Order of two Bloch levels at Γ in a simple cubic lattice with space group Pm3̄m

A particle in the infinite continuum has H = −∇² + V, with

V = 0.5 C₁ − 0.3 C₂ − 0.3 C₃
C₁ = cos x + cos y + cos z
C₂ = cos(x + y) + cos(x − y) + cyclic
C₃ = cos 2x + cos 2y + cos 2z

Lengths are in units of a/2π and energies of (2πħ/a)²/2m, for a cube of side a. Reciprocal vectors G = (h, j, l) have integer entries, and |G|² = h² + j² + l².

At Bloch vector k = (0, 0, 0), sector A is even under (x, y, z) → (x, −y, z) and (x, −z, −y), and odd under (−x, y, z). Sector B is even under (−x, y, z) and (−x, −y, −z), and odd under (z, y, x). Bound their lowest levels, E_A and E_B, and Δ = E_B − E_A. “+ cyclic” adds the two images, under x → y → z → x, of all the terms before it in its sum.

Bounds are rounded outwards (lower ones down, upper ones up), and each term in a sum's upper bound is rounded up. Percentages, and bounds on Δ for this V, come from the printed numbers.

Term by term, V ≥ v = −(0.5×3 + 0.3×6 + 0.3×3) = −4.2.

Sector A has symmetrized waves of kinetic energy 1, 2, 3, …, of which seven are needed.

function | kinetic energy t | mean square
f₁ = sin x | 1 | 1/2
f₂ = sin x cos y + sin x cos z | 2 | 1/2
f₃ = sin x cos y cos z | 3 | 1/8
f₄ = sin 2x | 4 | 1/2
f₅ = sin 2x cos y + sin 2x cos z | 5 | 1/2
f₆ = sin x cos 2y + sin x cos 2z | 5 | 1/2
f₇ = sin 3x | 9 | 1/2

C₁f₁ = f₂ + (1/2) f₄
C₂f₁ = 2 f₃ + f₅
C₃f₁ = −(1/2) f₁ + f₆ + (1/2) f₇
Vf₁ = 0.15 f₁ + 0.5 f₂ − 0.6 f₃ + 0.25 f₄ − 0.3 f₅ − 0.3 f₆ − 0.15 f₇

So f₁ has energy θ = 1 + 0.15 = 1.15, and squared couplings (after normalization) w₂ = 0.5² = 0.25, w₃ = 0.6²/4 = 0.09, w₄ = 0.25² = 0.0625, w₅ = 0.3² = 0.09, w₆ = 0.3² = 0.09 and w₇ = 0.15² = 0.0225. Orthogonal to f₁, H ≥ t + v ≥ 2 − 4.2 = −2.2. By the Schur complement, any E below −2.2 with Σ w/(t + v − E) ≤ θ − E is a lower bound. At E = −2.28 the sum is 0.25/0.08 + 0.09/1.08 + 0.0625/2.08 + 0.18/3.08 + 0.0225/7.08 ≤ 3.125 + 0.084 + 0.031 + 0.059 + 0.004 = 3.303, and θ − E = 3.43, so E_A ≥ −2.28. Temple's inequality gives nothing from f₁, since −2.2, the bound on the sector's second level, doesn't exceed θ. V averages −0.3 in f₂, so f₁ + u f₂ has energy (1.15 + u + 1.7 u²)/(1 + u²), and u = −0.59 gives E_A ≤ 0.86.

Sector B starts at t = 1, 2, 4, …, of which seven are needed.

function | t | mean square
g₁ = cos x − cos z | 1 | 1
g₂ = cos x cos y − cos y cos z | 2 | 1/2
g₃ = cos 2x − cos 2z | 4 | 1
g₄ = cos 2x cos y − cos y cos 2z | 5 | 1/2
g₅ = cos 2x cos z − cos x cos 2z | 5 | 1/2
g₆ = cos x cos 2y − cos 2y cos z | 5 | 1/2
g₇ = cos 3x − cos 3z | 9 | 1

C₁g₁ = g₂ + (1/2) g₃
C₂g₁ = −g₁ + g₄ + g₅
C₃g₁ = (1/2) g₁ − g₅ + g₆ + (1/2) g₇
Vg₁ = 0.15 g₁ + 0.5 g₂ + 0.25 g₃ − 0.3 g₄ − 0.3 g₆ − 0.15 g₇

Here θ = 1 + 0.15 = 1.15, and w₂ = 0.5²/2 = 0.125, w₃ = 0.25² = 0.0625, w₄ = 0.3²/2 = 0.045, w₆ = 0.3²/2 = 0.045 and w₇ = 0.15² = 0.0225. E must stay below 2 − 4.2 = −2.2. At E = −2.24 the sum is 0.125/0.04 + 0.0625/2.04 + 0.09/3.04 + 0.0225/7.04 ≤ 3.125 + 0.031 + 0.030 + 0.004 = 3.190, and θ − E = 3.39, so E_B ≥ −2.24. Temple fails, as −2.2 ≤ θ. V averages 0 in g₂, so g₁ + u g₂ has energy (1.15 + 0.5 u + u²)/(1 + 0.5 u²), and u = −0.51 gives E_B ≤ 1.03.

So far −3.1 ≤ Δ ≤ 3.31, which leaves the order open. Now let P project on a sector's n functions of least kinetic energy, listed above or not. Ritz's upper bound ignores the rest. Schur's lower bound keeps the couplings to them, but lowers V to −4.2 among them. Aronszajn's lowers W = V + 4.2 ≥ 0 to WP(PWP)⁻¹PW, and also bounds the second level, which Temple's inequality needs.

sector | n | Ritz (upper) | Schur | Aronszajn | Temple | (upper − best lower)/splitting | time
A | 1 | 1.15 | −2.28 | −2.22 | no bound | 780% | 4 ms
A | 3 | 0.73 | −0.40 | −0.33 | no bound | 245% | 4 ms
A | 8 | 0.527 | 0.477 | 0.482 | 0.372 | 10% | 5 ms
A | 19 | 0.4996 | 0.4983 | 0.4984 | 0.4904 | 0.28% | 5 ms
A | 44 | 0.4986768 | 0.4986732 | 0.4986732 | 0.4986183 | 0.00083% | 8 ms
B | 1 | 1.15 | −2.24 | −2.21 | no bound | 778% | 4 ms
B | 3 | 1.00 | 0.41 | 0.46 | no bound | 125% | 4 ms
B | 7 | 0.941 | 0.921 | 0.922 | 0.877 | 4.4% | 4 ms
B | 17 | 0.93090 | 0.93069 | 0.93069 | 0.92897 | 0.049% | 5 ms
B | 40 | 0.93073753 | 0.93073657 | 0.93073659 | 0.93072012 | 0.00022% | 8 ms

Hence 0.43205979 ≤ Δ ≤ 0.43206433, and A is lower. Among all the levels at this k (uncertified), E_A is shared by bands 3 to 5 and E_B is shared by bands 6 and 7.

First-order perturbation theory gives Δ = 0, missing the splitting. Second order gives 1.15 − 0.25/1 − 0.09/2 − 0.0625/3 − 0.18/4 − 0.0225/8 ≈ 0.786 for A, which is provably too high, by about 67% of |Δ|. For B it gives 1.15 − 0.125/1 − 0.0625/3 − 0.09/4 − 0.0225/8 ≈ 0.979, which is provably too high, by about 11% of |Δ|.

With λV in place of V, the two unrounded second-order sums predict Δ ≈ 0.1925 λ².

λ | predicted | certified Δ
−1 | 0.193 | [0.0758, 0.0759]
0.25 | 0.0120 | [0.0161, 0.0162]
0.5 | 0.0481 | [0.0841, 0.0842]
1 | 0.193 | [0.432, 0.433]
2 | 0.770 | [1.53, 1.54]
4 | 3.08 | [3.36, 3.37]